A moment bootstrap for the Kondo lattice model on the two-leg ladder at n = 1

Spin-½ electrons move on an infinite one-dimensional lattice with sites A and B in each cell. Each site i also has a localized spin ½, labelled i′. Each cell's bonds, with the far end's cell offset in brackets, are of two types:
  α (legs): A–A(1), B–B(1), with t = 1
  β (rungs): A–B, with t = 1.5
Each site has three bonds.

  H = −Σ_bonds t T_ij + Σ_sites J_K S_i·S_i′,

with T_ij = Σ_σ (c†_iσ c_jσ + h.c.), q_i = n_i − 1 and S_i the spin at i. Here J_K = 6. There is n = 1 electron per site, and e is the ground-state energy per site. Which families of operators raise the lower bound on e most?

Bounds on e are rounded outwards (lower ones down, upper ones up). Gaps and percentages come from the rounded bounds.

For any operators O_a, the matrix ⟨O_a† O_b⟩ is positive semidefinite. The expectation values (moments) of a ground state averaged over the symmetries of H, particle–hole included, obey this. So the least energy of all symmetric moments that do, and that have the given density, is a lower bound, which a sum of squares certifies. Sites are named by position, so B1 is site B of cell 1. The equation of motion
  [c↑(A1), H] = −[c↑(A0) + c↑(A2)] − 1.5 c↑(B1) + 3(S(A1′)·σ c(A1))↑
suggests which O to try, with σ the Pauli matrices.

Positive density matrices on single bonds, kept throughout, give e ≥ −5.28023. At that optimum the amplitudes g = ⟨c†_i↑ c_j↑⟩ around the unprimed orbital of a site have Σg² = 3 × 0.242² ≈ 0.176, within Pauli's limit ⟨n↑⟩(1 − ⟨n↑⟩) = 0.500 × 0.500 ≈ 0.250. Operators are taken from windows: those of radius 0 to 2, counted in bonds, around the sites A0 B0 A1 hold 3, 7 and 11 sites. Taking as O every c_i and c†_i in the largest window gives −5.28014. That optimum has Σg² = 3 × 0.2395² ≈ 0.172. The orbital is empty, spin up, spin down or doubly occupied with probabilities 0.079, 0.421, 0.421 and 0.079, for which Cauchy–Schwarz allows 0.421(√0.079 + √0.079)² ≈ 0.133, so no state has these moments. Adding b_iσ = (2n_i,−σ − 1)c_iσ and S_i′ c_i gives −4.80530. With windows of radius 0, 1 and 2 this bound is −4.95836, −4.80588 and −4.80530.

Upper bounds come from trial states. Uncorrelated sites, filled at random so as to minimize just the on-site terms, have energy −4.5. A Fermi sea among frozen local spins (hardly any net spin) gives e ≤ −2.39891. Matrix-product states of bond dimension 16, 40 and 100 give e ≤ −4.73424, −4.73809 and −4.73818. A gap is the distance from a lower bound to −4.73818, relative to the energy −4.5 + 4.73818 = 0.23818 gained over the uncorrelated sites.

Each round now tries every remaining family and keeps the best. One-site operators fill the window of radius 2, and the others that of radius 1, which has 8 bonds. Here a pair i, j is a bond; l is two bonds from i. Adjoints and all spin components are included, and an index may be primed. A ground state also has ⟨[H, O]⟩ = 0, which is tried for number-conserving O of low degree whose equation needs no new moments. Trials above a size limit were skipped. Each entry is the rise of the rounded lower bound, in percent of the distance 0.06712 from −4.80530 to the upper bound, and 0 stands for anything under 0.05.
family | new moments at first | round 1 | round 2 | round 3 | round 4 | round 5 | round 6
{n_i, n_i², S_i S_i′, S_i, c†_i c_j} | 150 | 3.9 | 0.6 | 0.1 | 0.1 | 0.1 | 0.1
{c_i c_i, c_i c_j} | 29 | 3.7 | 0 | 0 | 0 | 0 | 0
q_i c_j | 49 | 8.5 | 1.7 | 0.7 | 0.3 | kept | kept
S_i c_j | 192 | 89.1 | kept | kept | kept | kept | kept
c†_i c_j c_j | 48 | 8.5 | 1.1 | 0.3 | 0.2 | 0.4 | kept
S_i S_j | 260 | 0 | 0 | 0 | 0 | 0 | not tried
S_i b_j | 192 | 67.2 | 3.8 | 2.2 | kept | kept | kept
S_i c_l | 265 | 2.7 | 4.9 | kept | kept | kept | kept
S_i S_l | 319 | 0 | 0.6 | 0 | 0 | 0 | not tried
⟨[H, O]⟩ = 0 | 0 | no equations | 0 | 0 | 0 | 0 | 0.1
Once S_i c_j is in, the gain from S_i S_l grows from 0% to 0.6%. Most of what S_i b_j offered in round 1 is also supplied by S_i c_j. Most of what c†_i c_j c_j offered in round 1 is also supplied by S_i c_j.

In the ladder each row adds to those above it. The last columns are some uncertified means at one optimum. Sums and limits use their unrounded values.
added | moments | largest matrix | seconds for this solve alone | lower bound | gap | S_i·S_i′ | T_ij on α | T_ij on β | Σg² | its Cauchy–Schwarz limit
bonds only | 48 | 10 | <0.1 | −5.28023 | 228% | −0.598 | 0.969 | 0.969 | 0.176 | 0.135
c_i | 52 | 11 | <0.1 | −5.28014 | 228% | −0.601 | 0.958 | 0.958 | 0.172 | 0.133
{b_i, S_i′ c_i} | 78 | 33 | <0.1 | −4.80530 | 28% | −0.702 | 0.278 | 0.420 | 0.021 | 0.041
S_i c_j | 270 | 65 | 0.2 | −4.74548 | 3.1% | −0.706 | 0.238 | 0.361 | 0.015 | 0.050
S_i c_l | 611 | 97 | 0.5 | −4.74220 | 1.7% | −0.708 | 0.231 | 0.352 | 0.014 | 0.049
S_i b_j | 1107 | 129 | 2 | −4.74073 | 1.1% | −0.708 | 0.227 | 0.350 | 0.014 | 0.049
q_i c_j | 1270 | 145 | 3 | −4.74054 | 0.99% | −0.709 | 0.227 | 0.349 | 0.014 | 0.048
c†_i c_j c_j | 1450 | 161 | 3 | −4.74029 | 0.89% | −0.709 | 0.226 | 0.349 | 0.014 | 0.048
{n_i, n_i², S_i S_i′, S_i, c†_i c_j} | 1568 | 161 | 4 | −4.74020 | 0.85% | −0.709 | 0.226 | 0.349 | 0.014 | 0.048

From the bound −4.74020 after round 6, leaving out {b_i, S_i′ c_i} costs 0.02611; S_i c_j costs 0.01335; c_i costs 0.00856; S_i c_l costs 0.00143; S_i b_j costs 0.00099; q_i c_j costs 0.00031; c†_i c_j c_j costs 0.00025; {n_i, n_i², S_i S_i′, S_i, c†_i c_j} costs 0.00009.

Result: −4.74020 ≤ e ≤ −4.73818, a gap of 0.85%.